Classical Heisenberg spins on the centred rectangular lattice, with J₁, J₂ and J₃

The infinite centred rectangular lattice consists of the integer points (x, y) with x + y even, with metric R² = x² + 2y². Each site has a classical unit vector S in three dimensions, and H = Σ J Sᵢ·Sⱼ, counting each pair once, with couplings labelled by symmetry class.

class | R² | example | pairs per site
1 | 3 | (0,0) to (1,1) | 2
2 | 4 | (0,0) to (2,0) | 1
3 | 8 | (0,0) to (0,2) | 1

Bound the ground-state energy per site, E₀, for (J₁, J₂, J₃) = (4, 2, 3), (5, 3, 2), (5, −5, 3) and (−20, 20, −9).

Decimal bounds are rounded outwards (lower ones down, upper ones up). Gaps come from the printed bounds.

The Luttinger–Tisza method relaxes |S| = 1 on every site to ⟨|S|²⟩ = 1 on average. The energy is then a quadratic form in Fourier modes, so E₀ ≥ min λ(k), where λ is Λ = ½ Σ J e^(ik·r), summed over the separations r. Here k·r = ux + vy.
Λ = 2J₁ cos u cos v + J₂ cos 2u + J₃ cos 2v

Symmetric points of the zone give:
k₁ = (0°, 0°): 2J₁ + J₂ + J₃
k₂ = (90°, 90°): −J₂ − J₃
k₃ = (0°, 180°): J₂ + J₃ − 2J₁

For (4, 2, 3), in terms of each class's mean C = ⟨Sᵢ·Sⱼ⟩, the energy per site is E = 8C₁ + 2C₂ + 3C₃ ≥ −13. A squared sum of the spins a, b, c, … of a cluster is never negative, and averaging it over the cluster's symmetry images constrains these means. Brackets give the classes of its pairs. Elaborate squares can do better than simple ones, but are listed only where they match the best bound from λ.
On the rhombus a (1,−1), b (0,0), c (2,0), d (1,1) [ab, ac, bd, cd in class 1; bc in 2; ad in 3], ⟨|a + b + c + d|²⟩ = 4 + 8C₁ + 2C₂ + 2C₃, so L₁ = 2 + 4C₁ + C₂ + C₃ ≥ 0. So E + 5 = 2L₁ + (1 + C₃) ≥ 0.
In floating point, λ = 13, −5, −3 at the symmetric points. The least found is −5, at k₂.
Collinear spins at azimuth k·r on the site at r, with k = (90°, 90°), all at polar angle 90° (as whenever none is given), have C = (0, −1, −1) and E = −5. So E₀ = −5. Relative to the size of the upper bound, the gaps were 160% (bonds) and 0 (squares). The lower bound used only ⟨|S|²⟩ = 1, so it holds for every mode. The uniform mode has eigenvalue 13, so at magnetization M, E ≥ −5 + 18M², and a field h ≥ 36, which adds −hM, saturates the spins.

For (5, 3, 2), E = 10C₁ + 3C₂ + 2C₃ ≥ −15.
On the triangle a (0,0), b (2,0), c (1,1) [ac, bc in 1; ab in 2], L₂ = ⟨|a + b + c|²⟩ = 3 + 4C₁ + 2C₂ ≥ 0. So E + 11/2 = 2L₁ + (1/2)L₂ ≥ 0.
Here λ = 15, −5, −5 at the symmetric points. A numerical search suggests the line k = (q, 180°). Along it, with t = cos q, λ = 6t² − 10t − 1, which is least at t = 5/6, where it is −31/6. The least found is −31/6, at k = (33.6°, 180°). A grid of N steps along each reciprocal period misses at most B(2π/N)²/8, where B sums bounds on Λ's second derivatives in those phases. With B = 20, the grids N = 8, 64, 8192 (refined only where needed, in interval arithmetic) have the least λ = −5.0711, −5.1666, −31/6, and so prove E₀ ≥ −6.7, −5.191, −5.1667.
Coplanar spins with k = (33.6°, 180°) have C = (−0.83292, 0.38752, 1) and E ≤ −5.1666. So −5.1667 ≤ E₀ ≤ −5.1666. The gaps were 190% (bonds), 6.5% (squares) and 0.0019% (Luttinger–Tisza, all from the grid and rounding).

For (5, −5, 3), E = 10C₁ − 5C₂ + 3C₃ ≥ −18.
On a (0,0), b (2,0), c (−1,1), d (1,1), e (0,2), f (2,2) [ac, ad, bd, ce, de, df in 1; ab, cd, ef in 2; ae, bf in 3; bc, cf in a further class 4, with R² = 11; af, be in a further class 5, with R² = 12], ⟨|b + d + f − a − c − e|²⟩ = 6 + 4C₁ − 6C₂ + 4C₃ − 4C₄ − 4C₅, so 3 + 2C₁ − 3C₂ + 2C₃ − 2C₄ − 2C₅ ≥ 0. On a (0,0), b (2,0), c (−1,1), d (1,1), e (0,2), f (2,2) [ac, ad, bd, ce, de, df in 1; ab, cd, ef in 2; ae, bf in 3; bc, cf in 4; af, be in 5], ⟨|2a + b + 2c + 3d + 2e + f|²⟩ = 23 + 52C₁ + 20C₂ + 10C₃ + 8C₄ + 8C₅ ≥ 0. Adding these two with weights 4 and 1 cancels C₄ and C₅ and leaves L₃ = 35 + 60C₁ + 8C₂ + 18C₃ ≥ 0. So E + 73/6 = (1/6)L₃ + (19/3)(1 − C₂) ≥ 0.
Here λ = 8, 2, −12 at the symmetric points. A numerical search suggests the line k = (0, q). Along it, with t = cos q, λ = 6t² + 10t − 8, which is least at t = −5/6, where it is −73/6. The least found is −73/6, at k = (0°, 146.4°).
Coplanar spins with k = (0°, 146.4°) have C = (−0.83292, 1, 0.38752) and E ≤ −12.1666. So −73/6 ≤ E₀ ≤ −12.1666. The gaps were 48% (bonds) and 0.00055% (squares, at the level of rounding).

For (−20, 20, −9), E = −40C₁ + 20C₂ − 9C₃ ≥ −69.
On the sites of L₂, L₄ = ⟨|a + b − c|²⟩ = 3 − 4C₁ + 2C₂ ≥ 0. So E + 39 = 10L₄ + 9(1 − C₃) ≥ 0.
Here λ = −29, −11, 51 at the symmetric points. A numerical search suggests the line k = (q, 0). Along it, with t = cos q, λ = 40t² − 40t − 29, which is least at t = 1/2, where it is −39. The least found is −39, at k = (60°, 0°).
Coplanar spins with k = (60°, 0°) have C = (1/2, −1/2, 1) and E = −39. So E₀ = −39. The gaps were 77% (bonds) and 0 (squares).